A two-dimensional donor in a lens-shaped cavity and an electric field

Hard parabolas keep an electron to r + z < 2 and r − z < 3, with H = −½∇² − 1/r + 0.2z, in effective atomic units. Enclose E, the lowest level that is even in y, in the continuum (y, z) plane.

Bounds are rounded outwards (lower ones down, upper ones up), as are the least and greatest ratios before they are added. Gaps come from the printed numbers.

The cavity runs from z = −1.5 to 1, so the free atom gives E ≥ −2 − 0.3.

With ξ = r + z, η = r − z and ψ = f(ξ)g(η), r(H − ε)ψ/ψ = α(ξ) + β(η) − 1, where
  αf = −ξf″ − ½f′ + (0.05ξ² − ½εξ)f,
  βg = −ηg″ − ½g′ + (−0.05η² − ½εη)g.
For positive f and g that vanish at the wall, min α + min β ≥ 1 proves E ≥ ε, and max α + max β ≤ 1 proves E ≤ ε, since (H − ε)ψ/ψ then has one sign (Barta). Put ξ = 2t in f and η = 3t in g, with derivatives in t from now on. When a quotient's numerator and denominator are expanded in t^j(1 − t)^(n − j), it is a weighted mean of the ratios of their coefficients.

At ε = −2.3:
  αf = −½t f″ − 0.25f′ + (2.3t + 0.2t²)f, and a finite α needs f″(1) = −½f′(1),
  f = (1 − t)(9 − 11t + 9t² − 4t³ + t⁴) = 9 − 20t + 20t² − 13t³ + 5t⁴ − t⁵,
  α = (5 − 4.3t + 0.25t² + 7.25t³ − 7.4t⁴ + 1.5t⁵ + 0.2t⁶)/(9 − 11t + 9t² − 4t³ + t⁴),
  with ratios 5/9 ≈ 0.556, 25.7/43 ≈ 0.598, 53.75/89 ≈ 0.604, 65.25/102 ≈ 0.640, 47.85/68 ≈ 0.704, 17.95/25 ≈ 0.718, 2.5/4 ≈ 0.625.
  6βg = −2t g″ − g′ + (20.7t − 2.7t²)g, and a finite β needs g″(1) = −½g′(1),
  g = (1 − t)(14 − 26t + 26t² − 13t³ + 3t⁴) = 14 − 40t + 52t² − 39t³ + 16t⁴ − 3t⁵,
  β = (40 + 17.8t − 263t² + 473.4t³ − 339.3t⁴ + 97.2t⁵ − 8.1t⁶)/[6(14 − 26t + 26t² − 13t³ + 3t⁴)],
  with ratios 40/84 ≈ 0.476, 257.8/348 ≈ 0.741, 426/636 ≈ 0.670, 399.4/666 ≈ 0.600, 280.9/420 ≈ 0.669, 115.8/150 ≈ 0.772, 18/24 ≈ 0.750.
Since 0.55 + 0.47 > 1, E ≥ −2.3.

At ε = −1.3:
  αf = −½t f″ − 0.25f′ + (1.3t + 0.2t²)f,
  f = (1 − t)(8 − 7t + 3t²) = 8 − 15t + 10t² − 3t³,
  α = (3.75 − 0.85t − 7.5t² + 2.5t³ + 0.6t⁴)/(8 − 7t + 3t²),
  with ratios 3.75/8 ≈ 0.4688, 14.15/25 ≈ 0.5660, 12.45/30 ≈ 0.4150, −0.05/17 ≈ −0.0029, −1.5/4 ≈ −0.3750.
  6βg = −2t g″ − g′ + (11.7t − 2.7t²)g,
  g = (1 − t)(10 − 15t + 15t² − 8t³ + 2t⁴) = 10 − 25t + 30t² − 23t³ + 10t⁴ − 2t⁵,
  β = (25 − 38t − 12.5t² + 126t³ − 134.1t⁴ + 45t⁵ − 5.4t⁶)/[6(10 − 15t + 15t² − 8t³ + 2t⁴)],
  with ratios 25/60 ≈ 0.4167, 112/270 ≈ 0.4148, 172.5/540 ≈ 0.3194, 196/612 ≈ 0.3203, 163.9/408 ≈ 0.4017, 64.8/150 ≈ 0.4320, 6/24 ≈ 0.2500.
Since 0.566 + 0.432 < 1, E ≤ −1.3.

Polynomials fitted to flatten α and β do better, and are checked exactly. Numerical solutions guide the fits and each ε. The ranges are taken at ε ≈ E, and gaps are relative to the free level's binding 2. Degrees 2, 3 and 4 gave no enclosure.
degree | range of α | range of β | lower | upper | relative gap | seconds
6 | 7.4e-4 | 0.0074 | −1.838 | −1.798 | 0.020 | 0.2
8 | 3.0e-6 | 1.2e-4 | −1.81755 | −1.81697 | 2.9e-4 | 0.2
11 | 1.9e-10 | 1.1e-7 | −1.81726062 | −1.81726012 | 2.5e-7 | 0.2
α and β approach the separation constants 0.5244 and 0.4756 (uncertified).

Varying the coefficient of z:
coefficient of z | lower | upper
−0.2 | −1.7920 | −1.7919
0 | −1.8036 | −1.8035
0.2 | −1.8173 | −1.8172
0.4 | −1.8332 | −1.8331
E is concave in that coefficient, so at 0.2 the chords give −0.080 ≤ ⟨z⟩ ≤ −0.068.